The bottom of a frustrated band on an infinite decorated chain of three sites per cell

The operator cᵢ† puts a particle on site i. H is the sum of h over all shifts of the site numbers by multiples of 3. Enclose the lowest one-particle energy E₀ for
  (a) h = (−c₁†c₂ − c₂†c₃ + c₂†c₅ − c₂†c₆ + h.c.) + c₁†c₁
  (b) h = (c₁†c₂ + 2c₂†c₃ + c₂†c₅ + 2c₂†c₆ + h.c.) − c₂†c₂ + c₃†c₃
  (c) h = (c₁†c₂ + 2c₂†c₃ + 2c₂†c₅ + c₂†c₆ + h.c.) − c₁†c₁ − c₂†c₂ + c₃†c₃
  (d) h = (2c₁†c₂ + 2c₂†c₃ + 2c₂†c₅ + 2c₂†c₆ + h.c.) + 2c₁†c₁ + c₂†c₂ + 2c₃†c₃

Bounds are rounded outwards (lower ones down, upper ones up). Percentages come from the rounded numbers as printed.

(a) For amplitudes that gain a phase z = exp(ik) per cell, H becomes
  [1, −1, 0]
  [−1, z + z⁻¹, −1 − z]
  [0, −1 − z⁻¹, 0]
Making every hopping negative can only lower E₀, as replacing ψ by |ψ| shows. The least ratio Hψ/ψ of any positive ψ is then a lower bound (Barta). With all hoppings negative and z = 1, (2, 7, 4) goes to (−5, −24, −14), so E₀ ≥ −7/2 = −3.5.

With the true signs, and x = cos k in [−1, 1], the leading minors of H + 2.4 are
  3.4
  6.8x + 7.16 ≥ 0.36, least at x = −1
  9.52x + 10.384 ≥ 0.864, least at x = −1
The last is never negative and the others are positive, so by Sylvester's criterion E₀ ≥ −2.4. But det(H + 2.3) = 8.58x + 8.557 is −0.023 at x = −1, so a level lies below −2.3.

Hence −2.4 ≤ E₀ ≤ −2.3, a gap of 3.8% of the upper bound's depth below the spectrum's mean (at 1/3). Numerically (uncertified) E₀ ≈ −2.3028, so the lower bound has 97% of the slack.

(b) Now H(z) is
  [0, 1, 0]
  [1, −1 + z + z⁻¹, 2 + 2z]
  [0, 2 + 2z⁻¹, 1]
With all hoppings negative and z = 1, (1, 5, 3) goes to (−5, −28, −17), so E₀ ≥ −17/3 ≥ −5.67.

With the true signs, the leading minors of H + 3.4 are
  3.4
  6.8x + 7.16 ≥ 0.36, least at x = −1
  2.72x + 4.304 ≥ 1.584, least at x = −1
So E₀ ≥ −3.4. But det(H + 3.3) = 1.98x + 1.937 is −0.043 at x = −1, so a level lies below −3.3.

Hence −3.4 ≤ E₀ ≤ −3.3, a gap of 3.0% of the upper bound's depth below the spectrum's mean (at 0). Numerically E₀ ≈ −3.3028, so the lower bound has 97% of the slack.

(c) Now H(z) is
  [−1, 1, 0]
  [1, −1 + 2z + 2z⁻¹, 2 + z]
  [0, 2 + z⁻¹, 1]
With all hoppings negative and z = 1, (1, 5, 2) goes to (−6, −32, −13), so E₀ ≥ −13/2 = −6.5.

With the true signs, the leading minors of H + 5.4 are
  4.4
  17.6x + 18.36 ≥ 0.76, least at x = −1
  95.04x + 95.504 ≥ 0.464, least at x = −1
So E₀ ≥ −5.4. But det(H + 5.3) = 91.16x + 88.687 is −2.473 at x = −1, so a level lies below −5.3.

Hence −5.4 ≤ E₀ ≤ −5.3, a gap of 2.0% of the upper bound's depth below the spectrum's mean (at −1/3). Numerically E₀ ≈ −5.3847, so the upper bound has 85% of the slack.

(d) Now H(z) is
  [2, 2, 0]
  [2, 1 + 2z + 2z⁻¹, 2 + 2z]
  [0, 2 + 2z⁻¹, 2]
With all hoppings negative and z = 1, (2, 7, 4) goes to (−10, −41, −20), so E₀ ≥ −41/7 ≥ −5.86.

With the true signs, the leading minors of H + 3.8 are
  5.8
  23.2x + 23.84 ≥ 0.64, least at x = −1
  88.16x + 91.872 ≥ 3.712, least at x = −1
So E₀ ≥ −3.8. But det(H + 3.7) = 84.36x + 84.303 is −0.057 at x = −1, so a level lies below −3.7.

Hence −3.8 ≤ E₀ ≤ −3.7, a gap of 1.9% of the upper bound's depth below the spectrum's mean (at 5/3). Numerically E₀ ≈ −3.7016, so the lower bound has 98% of the slack.